7 repelling beads joined by 11 springs

Classical beads a to g move in three dimensions. Each of the springs ab, ag, bc, bf, cd, ce, cg, de, df, ef, fg has the energy r²/2, and each of the 21 pairs of beads adds 1/r, r being their distance. Springs can cross. Enclose the lowest energy E₀.

Bounds are rounded outwards (lower ones down, upper ones up), the best c down, and energies in other dimensions up. Unless stated otherwise, gaps come from the printed bounds, and shares of the gap are rounded so that they add up.

For any w > 0, 1/r ≥ m(w) − wr²/2 with m = (3/2)w^(1/3), and equality at w = 1/r³. Giving each pair a weight w leaves Σ m(w) plus a quadratic form in the positions, with the matrix Ω = L − L(w), where L is the springs' graph Laplacian and L(w) that of the weights. So Ω ⪰ 0 proves E₀ ≥ Σ m(w).

Equal weights. The degrees are 2, 3, 4, 3, 3, 4, 3, and det(λ − L) = λ(λ − 3)(λ − 4)²(λ³ − 11λ² + 34λ − 28). Its lowest nonzero root, 1.3187, must cover the eigenvalue 7w of L(w), so w = 0.1883 (rounded down) and E₀ ≥ 18.05.

Paths. There are 11, 8, 2 pairs at graph distances D = 1, 2, 3. Try w = c/D³. By Cauchy–Schwarz a pair's r² is at most D times the sum of r² along a shortest path, so it loads each spring there by c/D², shared equally among such paths. The loads, divided by c, are
bc bf cg fg: 1 + (25/12)/4 + (1/2)/9 = 1.5764
ab ag: 1 + (4/3)/4 + 1/9 = 1.4444
cd ce df ef: 1 + (5/4)/4 + (1/2)/9 = 1.3681
de: 1
Loads up to 1 keep Ω ⪰ 0, so c ≈ 0.6344. The unrounded c gives m ≈ 1.2889, 0.6444, 0.4296 and E₀ ≥ 20.19. Testing Ω directly allows c = 0.7268, for 21.12.

Free weights. E is convex in the Gram matrix of the beads, so its minimum in 6 dimensions is easy to find, and its unrounded distances give the best w, here rounded down.
pairs | D | r | w | m | r in 3D
ab ag | 1 | 1.168 | 0.626 | 1.2832 | 1.17
bc bf cg fg | 1 | 1.232 | 0.534 | 1.2169 | 1.23
cd ce df ef | 1 | 1.148 | 0.661 | 1.3066 | 1.15
de | 1 | 0.945 | 1.18 | 1.5851 | 0.93
ac af | 2 | 1.977 | 0.129 | 0.7579 | 1.99
bd be dg eg | 2 | 1.959 | 0.132 | 0.7637 | 1.82–2.11
bg | 2 | 1.244 | 0.519 | 1.2054 | 1.23
cf | 2 | 1.106 | 0.739 | 1.3561 | 1.10
ad ae | 3 | 2.826 | 0.0443 | 0.5308 | 2.84
Ω has the diagonal 0.401, 0.523, 0.742, 0.19, 0.19, 0.742, 0.523, and exact elimination finds only the positive pivots 0.401, 0.175, 0.02, 0.006, 0.005, 0.003. So E₀ ≥ 22.439. Weights of 14 digits (<0.01 s) give 22.453, and with the best of 150 descents in 3D,
22.453 ≤ E₀ ≤ 22.472.

Relative to the upper bound, the gap is 20% with equal weights, 10% with paths, 6.0% with the best c and 0.085% with free weights. The relaxed optimum spans 4 dimensions (numerically), with Σx² = 6.29, 0.774, 0.611, 0.447 along its principal axes. The trial has Σx² = 6.39, 1.19, 0.607. Of the gap, from unrounded values, 0.1% is the quadratic form Ω, and the tangents lose 99.9%, led by the rows of bd (96.8%), de (1.2%) and bg (1.0%). The best energies found in 1D (25.809) and in 2D (22.823) obey the same bound.